Two electrons on a sphere, between two solvable couplings

Two electrons on the surface of a sphere in ℝ³ have H = −½(∇₁² + ∇₂²) + V, with V = 20/r along the chord r, for unit radius. For a radius of 20 bohr the energy is E/400 hartree. E is the lowest level of symmetry ³Pᵉ, whose states are functions of r times x₁y₂ − x₂y₁.

Bounds are rounded outwards (lower ones down, upper ones up), and λ's fraction of the way between the solvable couplings is rounded down. Relative errors come from the printed numbers.

Write the state as f(r) times the free state with orbital momenta 1 and 1. On f, H = 2 + K + V, and means ⟨…⟩ have the weight r³(4 − r²) on [0, 2]. Here Krᵏ = ¼k(k + 6) rᵏ − k(k + 2) rᵏ⁻². With V = λ/r and ε = E − 2, f = Σcₖrᵏ needs k(k + 2)cₖ = λcₖ₋₁ + [¼(k − 2)(k + 4) − ε]cₖ₋₂, with c₀ = 1.

To end at degree 4 the series needs ε = 10, and then c₁ = (1/3)λ, c₂ = −5/4 + (1/24)λ², c₃ = −(4/15)λ + (1/360)λ³, c₄ = 5/16 − (31/1440)λ² + (1/8640)λ⁴ and c₅ = (283/8400)λ − (11/12600)λ³ + (1/302400)λ⁵. The largest zero of c₅, λ² = 132 + √7236, λ ≈ 14.733115, gives the nodeless ground state f ≈ 1 + 4.911r + 7.794r² + 4.955r³ + 1.093r⁴.

To end at degree 5 the series needs ε = 55/4, and then c₁ = (1/3)λ, c₂ = −55/32 + (1/24)λ², c₃ = −(61/160)λ + (1/360)λ³, c₄ = 715/1024 − (21/640)λ² + (1/8640)λ⁴, c₅ = (17239/179200)λ − (43/28800)λ³ + (1/302400)λ⁵ and c₆ = −3575/65536 + (39289/8601600)λ² − (37/921600)λ⁴ + (1/14515200)λ⁶. The largest zero of c₆, λ ≈ 20.839438, gives likewise f ≈ 1 + 6.946r + 16.38r² + 17.19r³ + 8.277r⁴ + 1.489r⁵.

ε(λ) is concave, being a minimum of linear functions, and λ = 20 lies at least 0.86252 of the way from 14.733115 to 20.839438, so ε ≥ 10 + 0.86252 × 15/4 ≥ 13.2344. The two exact states, used as trial states, give the tangents 10 + 5.266885 × 0.6238148 ≤ 13.28557 and 55/4 − 0.839438 × 0.6058084 ≤ 13.24147, whose slopes are their means of 1/r.

At λ = 20 itself, take ε = 13.19, the best from a scan, and stop at degree 5, working with exact coefficients and rounding only for display:
f ≈ 1 + (20/3)r + 15.018r² + 14.939r³ + 6.6989r⁴ + 1.0791r⁵
(K + V − 13.19)f ≈ 0.2124r⁴ + 0.6043r⁵.
Both are positive, so Barta gives ε ≥ 13.19.
With 14.38 and degree 4:
f ≈ 1 + (20/3)r + 14.869r² + 14.212r³ + 5.4126r⁴
(K + V − 14.38)f ≈ −0.1872r³ − 23.71r⁴.
Their signs differ everywhere, so the mean energy is lower and ε ≤ 14.38.

⟨Krᵏ⟩ = 0 and ⟨r⟩ = 48/35 give ⟨r²⟩ = 2, ⟨r³⟩ = 64/21, ⟨r⁴⟩ = 24/5, ⟨r⁵⟩ = 256/33, ⟨r⁶⟩ = 64/5, ⟨r⁷⟩ = 3072/143 and ⟨r⁸⟩ = 256/7, and so on. So Barta's unrounded f has ⟨f²⟩ ≈ 21635, mean 13.19 + 0.05063672 and variance 0.0001119. The series ends at degree 6 with one change of sign at λ ≈ 17.35, where the second level is therefore at least 18, and it rises with λ, so Temple subtracts 0.0001119/(18 − 13.24063672).

Against the estimate ε ≈ 13.24061994 from 14 powers:
method | ε | relative error
chord | ≥ 13.2344 | 0.047%
series of degree 5 | ≥ 13.19 | 0.38%
Temple | ≥ 13.2406132 | 5.1×10⁻⁵%
better tangent | ≤ 13.24147 | 0.0064%
series of degree 4 | ≤ 14.38 | 8.6%
mean of Barta's f | ≤ 13.240637 | 0.00013%
Hence 15.2406132 ≤ E ≤ 15.240637.